He⁺, 0.54 bohr off the centre of a cavity of radius 0.6: a two-sided bound from Temple's inequality, and the terms that raise the lower bound

An electron moves at distance a from a nucleus A of charge 2, fixed on the z axis at z = −0.27. Its distance from the point B on that axis at z = 0.27 is b, and a hard wall confines it to b ≤ 0.6. E is the ground-state energy. In atomic units
  H = −∇²/2 + V, with V = −2/a.
The task is to bound E from both sides, without a basis set. Proved bounds are rounded outwards at each step, starting from unrounded values. The window and the final percentages come from the printed energies, and a number after “at most” is rounded up.

The configurations are |a − b| ≤ 0.54 ≤ a + b with b ≤ 0.6. Let c = (a² + b² − 0.2916)/(2ab), the cosine of the angle between the directions to A and B. The lowest state is unique and has no nodes, so it is a function of a and b. With Δ = ∇²,
  |∇a|² = 1, |∇b|² = 1, ∇a·∇b = c, Δa = 2/a, Δb = 2/b.

Let E₁ be the next level among states of this form, or the start of their continuum if there is none. On these states (H − E)(H − E₁) ≥ 0, as no level lies between. For a trial state with mean ⟨H⟩ < E₁ and variance σ² = ⟨H²⟩ − ⟨H⟩², that gives
  ⟨H⟩ − σ²/(E₁ − ⟨H⟩) ≤ E ≤ ⟨H⟩ (Temple's inequality).
E₁ may be replaced by a proved lower bound that is still above ⟨H⟩, but not by a variational estimate, which is too high. So first bound E₁ from below.

Share the kinetic energy between K = −κ∇²/2 − 2/a and L = −η²∇²/2, with κ + η² = 1.
Take K first, without the wall. This is hydrogen-like, with levels −2/(κn²), and among all states with this angular momentum about the axis there is one with n = 1 below those with n = 2. So its two lowest levels are at least K₀ = −2/κ and K₁ = −1/(2κ).
Now take L. The kinetic energy's levels are η²j²/0.72, where for the two lowest of this symmetry j is the first zero of the Bessel function of order 1/2 (j² > 9.86) or 3/2 (j² > 20.19). So its two lowest levels are at least L₀ = 13.69η² and L₁ = 28.04η².
By Weyl's inequality, E₁ is at least K₁ + L₀ and at least K₀ + L₁. Scan η from 0 to 0.95 in steps of 0.05. Some of the results, including the best, are:
  η | K₁ + L₀ | K₀ + L₁
  0 | −0.5 | −2.0
  0.3 | 0.6 | 0.3
  0.6 | 4.1 | 6.9
  0.9 | 8.4 | 12.1
  0.85 | 8.0 | 13.0
The best is η = 0.85, which proves E₁ ≥ 13.0.

So use E₁ ≥ 13. Now take ψ = wP exp(−S), where w = 0.36 − b² vanishes on the wall. For any function g,
  H(g exp(−S)) = (Wg + ∇S·∇g − Δg/2) exp(−S), with W = V + ΔS/2 − |∇S|²/2.
The variance is the mean square of Hψ/ψ − ⟨H⟩, the deviation of the local energy. Each round shows how much of it lies in a few regions, but chooses its term by scanning a fixed list of 10 terms for P and 2 for S. A constant in a denominator is tried at two values, and the better is used. Terms are ranked by the lower bound that they give. The best term, one of the next four, the one with the lowest ⟨H⟩ and a few drawn at random are shortlisted and optimized more thoroughly, and the best of them is kept. A large variational calculation, which is no part of the proof, is done first to set the regions and the constants, to measure gains and to judge when to stop.
The tables below are only computed. Those of the shortlists use unrounded values, and leave out near-ties with the best. For each state that is kept, P is optimized again after S is rounded, and ⟨H⟩ and σ² are enclosed by quadrature with rigorous error bounds.

Start with S = 1.3a and P = 1.
Then ⟨H⟩ ≈ 10.481 and σ² ≤ 39.9. Temple's correction is at most 39.9/2.51 ≤ 15.9, which proves −5.5 ≤ E ≤ 10.49.

Round 1. The variance in a few regions, which may overlap, is:
  region | probability | share of σ² | mean deviation there
  a < 0.31 | 13% | 30% | 4.7
  a > 0.82 | 6% | 9% | 0.9
  b > 0.46 | 11% | 82% | 11
With all the parameters optimized again for each shortlisted term:
  term | its coefficient | ⟨H⟩ | σ² | lower bound
  b² in S | 1.6 | 9.8617 | 0.563 | 9.682
  b⁴ in P | −2.1 | 10.0359 | 6.99 | 7.68
  a² in P | −0.50 | 10.4113 | 35.5 | −3.3
  a² in S | 0.97 | 10.4227 | 35.6 | −3.4
  a²b² in P | −1.1 | 10.1693 | 24.9 | 1.36
Keep b² in S. Rounded, S = 0.66a + 1.6b² and P = 1.
Then ⟨H⟩ ≈ 9.8625 and σ² ≤ 0.569. Temple's correction is at most 0.569/3.13 ≤ 0.182, which proves 9.680 ≤ E ≤ 9.863.

Round 2. The variance in a few regions, which may overlap, is:
  region | probability | share of σ² | mean deviation there
  a < 0.31 | 8% | 56% | −0.6
  a > 0.82 | 8% | 17% | −1.0
  b > 0.46 | 8% | 70% | −0.4
With all the parameters optimized again for each shortlisted term:
  term | its coefficient | ⟨H⟩ | σ² | lower bound
  b⁴ in P | −0.41 | 9.8599 | 0.438 | 9.720
  ab² in P | no gain (meaning under about 1% of what is left to gain)
  a³ in P | 0.17 | 9.8579 | 0.374 | 9.739
  a² in S | −0.31 | 9.8566 | 0.291 | 9.764
  1/(0.3 + a) in P | 0.21 | 9.8551 | 0.156 | 9.806
Keep 1/(0.3 + a) in P. Rounded, S = 0.34a + 1.67b² and P = 1 + 0.2/(0.3 + a).
Then ⟨H⟩ ≈ 9.85520 and σ² ≤ 0.157. Temple's correction is at most 0.157/3.14 ≤ 0.0500, which proves 9.8051 ≤ E ≤ 9.8552.

Round 3. The variance in a few regions, which may overlap, is:
  region | probability | share of σ² | mean deviation there
  a < 0.31 | 8% | 44% | −0.18
  a > 0.82 | 8% | 9% | −0.23
  b > 0.46 | 8% | 69% | −0.2
With all the parameters optimized again for each shortlisted term:
  term | its coefficient | ⟨H⟩ | σ² | lower bound
  a²b² in P | −0.086 | 9.85495 | 0.141 | 9.8103
  b⁴ in P | −0.40 | 9.85411 | 0.0735 | 9.8307
  a⁴ in P | no gain
  a³ in P | no gain
Keep b⁴ in P. Rounded, S = 0.35a + 1.5b² and P = 1 + 0.2/(0.3 + a) − 0.4b⁴.
Then ⟨H⟩ ≈ 9.85412 and σ² ≤ 0.0758. Temple's correction is at most 0.0758/3.14 ≤ 0.0242, which proves 9.8299 ≤ E ≤ 9.8542.
In one more round, the best term closes less than a fifth of the gap from the last table's best bound to the large calculation's E, so stop here.

The window is 0.024 wide. The large variational calculation gives E ≈ 9.8539 and E₁ ≤ 23.7 (computed). So 99% of the window lies below E, and a better bound on E₁ could cut Temple's correction by at most 78%.